Boundary terms in a cluster bound for the periodic Anderson model on the hexagonal close-packed lattice at n = 2

Spin-½ electrons move on an infinite three-dimensional lattice with sites A and B in each cell. Each site i also has a second orbital, labelled i′. Each cell's bonds, with the far end's cell offset in brackets, are of two types:
  α: A–B, B–A(1,0,0), B–A(0,1,0), B–A(0,0,1), B–A(1,0,1), B–A(0,1,1)
  β: A–A(1,0,0), B–B(1,0,0), A–A(0,1,0), B–B(0,1,0), A–A(1,−1,0), B–B(1,−1,0)
Each site has twelve bonds.

  H = −Σ_bonds t T_ij + Σ_sites [U₂ d_i′ + ε′ n_i′ − v T_ii′],

with T_ij = Σ_σ (c†_iσ c_jσ + h.c.), n_i = n_i↑ + n_i↓ and d_i = n_i↑ n_i↓. Here t = 1, U₂ = 8, ε′ = −4 and v = 0.5. There are n = 2 electrons per site, or 4 per cell, and e is the ground-state energy per site.

Take the cluster A000 B000 A010, with sites numbered 1 to 3 in that order. Sites are named by position, so B100 is site B of cell (1,0,0). Which equalities between the means of equivalent operators raise its lower bound on e most, starting from equal weights?

Bounds are rounded outwards (lower ones down, upper ones up). Gaps and percentages come from the printed numbers.

Averaging a ground state over the lattice's symmetries keeps its energy and gives equivalent terms equal means. All sites are equivalent. So if a cluster operator h has the same total coefficient, for each type of term, as one cell of H − μ Σ (n_i + n_i′), then 2e − 4μ = ⟨h⟩, which is at least the lowest level λ of h over all sectors of particle number and Sᶻ. Each bound has its own best μ, and a cluster's means refer to a mixture of the lowest states of h with the right density. The cluster has the bonds α 12 23, β 13. Equal weights give
  h = −(1/3)(T_11′ + T_22′ + T_33′) − 3(T_12 + T_23) − 6 T_13 + (16/3)(d_1′ + d_2′ + d_3′) − (8/3)(n_1′ + n_2′ + n_3′) − μ[(2/3)(n_1 + n_1′ + n_2 + n_2′ + n_3 + n_3′)],
and e ≥ −11.2535 at μ ≈ 3.42. The largest sector has 400 states. Some of the means that should agree are (uncertified)
  d_1′ 0.011, d_2′ 0.227;
  n_1′ 1.010, n_2′ 1.222;
  T_11′ 0.122, T_22′ 1.193;
  n_1 0.872, n_2 1.014.

Upper bounds come from trial states. Uncorrelated sites, filled at random so as to minimize just the on-site terms, have energy about −4.2361. A Hartree–Fock state (local spins up to 0.50 per orbital, a net spin of 0.25 per site) gives e ≤ −6.6478. Separate rods holding 1/3 of the bonds, in matrix-product states of bond dimension 50, give e ≤ −5.6100. A gap is the distance from a lower bound to −6.6478, relative to the energy −4.2361 + 6.6478 = 2.4117 gained over the uncorrelated sites.

If operators F and G are equivalent in the lattice, a multiple of F − G may be added to h, and the best one forces ⟨F⟩ = ⟨G⟩. Below, operators are averaged over the permutations generated by (1 3). We write S_i for the spin at i, X_ij = Σ_σ (c†_iσ c_jσ + h.c.) n_i,−σ and Y_ij = Σ_σ (c†_iσ c_jσ + h.c.)(n_i,−σ − n_j,−σ)². For the five types of operator whose means disagree most, among simple ones on up to three orbitals, imposing just the most violated relation gives
  T_22′ − T_11′, with mean 1.071: e ≥ −11.1833;
  n_1′ T_22′ − n_2′ T_11′, with mean 1.056: e ≥ −11.1834;
  X_2′2 − X_1′1, with mean 0.966: e ≥ −11.1842;
  n_1 T_22′ − n_2 T_11′, with mean 0.949: e ≥ −11.1953;
  Y_22′ − Y_11′, with mean 0.914: e ≥ −11.1760.
Each step below makes such trials and keeps the best, reoptimizing all coefficients. An arrow is a translation, and ~ another symmetry.
step | F | G | their sites | ⟨F⟩, ⟨G⟩ before | both after | lower bound | its rise as a share of the starting gap
1 | Y_22′ | Y_11′ | B000 ~ A000 | 0.980, 0.066 | 0.179 | −11.1760 | 1.7%
2 | n_1′ T_12′ | n_2′ T_1′2 | A000 B000 ~ B000 A000 | −0.078, −0.569 | −0.155 | −11.1675 | 0.2%
3 | n_2 n_2′ | n_1 n_1′ | B000 ~ A000 | 1.220, 0.890 | 0.991 | −11.1104 | 1.2%
4 | n_1′ T_22′ | n_2′ T_11′ | A000 B000 ~ B000 A000 | 0.485, 0.215 | 0.213 | −11.0902 | 0.4%
5 | n_1′ n_2 | n_1 n_2′ | A000 B000 ~ A000 B000 | 1.131, 0.910 | 0.965 | −11.0848 | 0.1%
6 | S_1·S_1′ | S_2·S_2′ | A000 ~ B000 | −0.015, −0.199 | −0.015 | −11.0813 | 0.1%
7 | n_1 n_1′ n_2′ | n_1′ n_2 n_2′ | A000 B000 ~ A000 B000 | 1.066, 1.022 | 1.102 | −11.0736 | 0.2%
8 | X_2′2 | X_1′1 | B000 ~ A000 | 0.255, 0.177 | 0.192 | −11.0703 | 0.1%
9 | X_2′1 | X_1′2 | B000 A000 ~ A000 B000 | −0.094, −0.189 | −0.100 | −11.0608 | 0.2%
10 | n_1′ T_12 | n_2′ T_12 | A000 B000 ~ B000 A000 | 0.908, 0.843 | 0.877 | −11.0592 | 0.03%
11 | n_1 T_1′2′ | n_2 T_1′2′ | A000 B000 ~ B000 A000 | 0.120, 0.051 | 0.067 | −11.0579 | 0.03%

At step 9 the largest mismatch, 0.097 between Y_12′ and Y_1′2, would have gained 0.0016, against 0.0095 for the one kept. Steps 1, 2, 3, 4, 5, 6, 7, 8, 9, 10 and 11 bring in operators that h did not contain. Rounded to three decimals, the final certificate, at μ = 3.835, adds to h
  0.024(Y_22′ − Y_11′) + 0.013(n_1′ T_12′ − n_2′ T_1′2) + 0.424(n_2 n_2′ − n_1 n_1′) + 0.024(n_1′ T_22′ − n_2′ T_11′) + 0.438(n_1′ n_2 − n_1 n_2′) + 0.033(S_1·S_1′ − S_2·S_2′) + 0.355(n_1 n_1′ n_2′ − n_1′ n_2 n_2′) + 0.415(X_2′2 − X_1′1) + 0.362(X_2′1 − X_1′2) + 0.079(n_1′ T_12 − n_2′ T_12) + 0.05(n_1 T_1′2′ − n_2 T_1′2′).
With 0, 1, 2, … electrons the lowest levels are about 0.00, −10.77, −21.55, −27.06, −32.27, −37.456, −37.456, −37.456, −37.456, −37.456, −37.456, −34.07, −30.68. The proved minimum gives e ≥ [−37.4564 + 3.835 × 4]/2 = −11.0582. A separate certificate, not shown, has less rounded coefficients, and its own minimum over all particle numbers gives −11.0579.

Optimizing the weights of H's terms imposes 4 relations and gives −11.1303. Whole families (on any orbitals, primed or not), with P_ij = c†_i↑ c†_i↓ c_j↓ c_j↑ + h.c., S_ij = ½ c†_i σ c_j + h.c. (σ being the Pauli matrices) and R_kij = c†_k↑ c†_k↓ (c_i↓ c_j↑ + c_j↓ c_i↑) + h.c., add to that:
family | more relations | lower bound | share of that gap closed
+ X_ij | 6 | −11.0559 | 1.7%
+ T_ij | 1 | −11.0565 | 1.6%
+ n_k T_ij | 6 | −11.0644 | 1.5%
+ S_k·S_ij | 6 | −11.0873 | 1.0%
+ d_k T_ij | 6 | −11.0900 | 0.9%
+ Y_ij | 2 | −11.0950 | 0.8%
+ n_k S_i·S_j | 6 | −11.0964 | 0.8%
+ R_kij | 6 | −11.0980 | 0.7%
+ S_i·S_j | 2 | −11.0983 | 0.7%
+ d_k S_i·S_j | 6 | −11.0992 | 0.7%
+ n_i d_j | 6 | −11.1129 | 0.4%
+ n_i n_j | 2 | −11.1138 | 0.4%
+ n_k n_i n_j | 2 | −11.1152 | 0.3%
+ d_i | 1 | −11.1202 | 0.2%
+ d_i d_j | 2 | −11.1204 | 0.2%
+ the families on up to two orbitals together | 24 | −11.0554 | 1.7%
+ the families on up to three orbitals together | 62 | −11.0546 | 1.7%
The first eight families' largest mismatches at the optimized weights are X_2′1 −0.096 against X_1′2 −0.609; T_12′ −0.096 against T_1′2 −0.651; n_1′ T_12′ −0.092 against n_2′ T_1′2 −0.653; S_1′·S_12 0.182 against S_2′·S_12 0.025; d_2 T_12′ −0.020 against d_1 T_1′2 −0.143; Y_12′ −0.057 against Y_1′2 −0.522; n_2 S_1·S_2′ −0.008 against n_1 S_1′·S_2 −0.243; R_122′ −0.027 against R_211′ −0.169.
The family P_ij, with two relations, gains next to nothing alone and has no row. The last row took 4 s from a warm start, and the eleven chosen relations reach 98% of its gain over their starting point.

The gap 4.4068 of the best bound splits among the terms of H by the difference of their uncertified means:
term | coefficient per site | mean in the bound | in the best trial state | part of the gap
d_i′ | 8 | 0.1309 | 0.0049 | −1.008
n_i′ | −4 | 1.1297 | 1.0018 | 0.512
T_ii′ | −0.5 | 0.2163 | 0.1708 | 0.023
T_ij on α bonds | −3 | 0.7782 | 0.4334 | 1.034
T_ij on β bonds | −3 | 1.7133 | 0.4314 | 3.846

Result: −11.0546 ≤ e ≤ −6.6478, a gap of 183%. The lower bound comes from adding the families on up to three orbitals together, by a separate certificate that is not shown.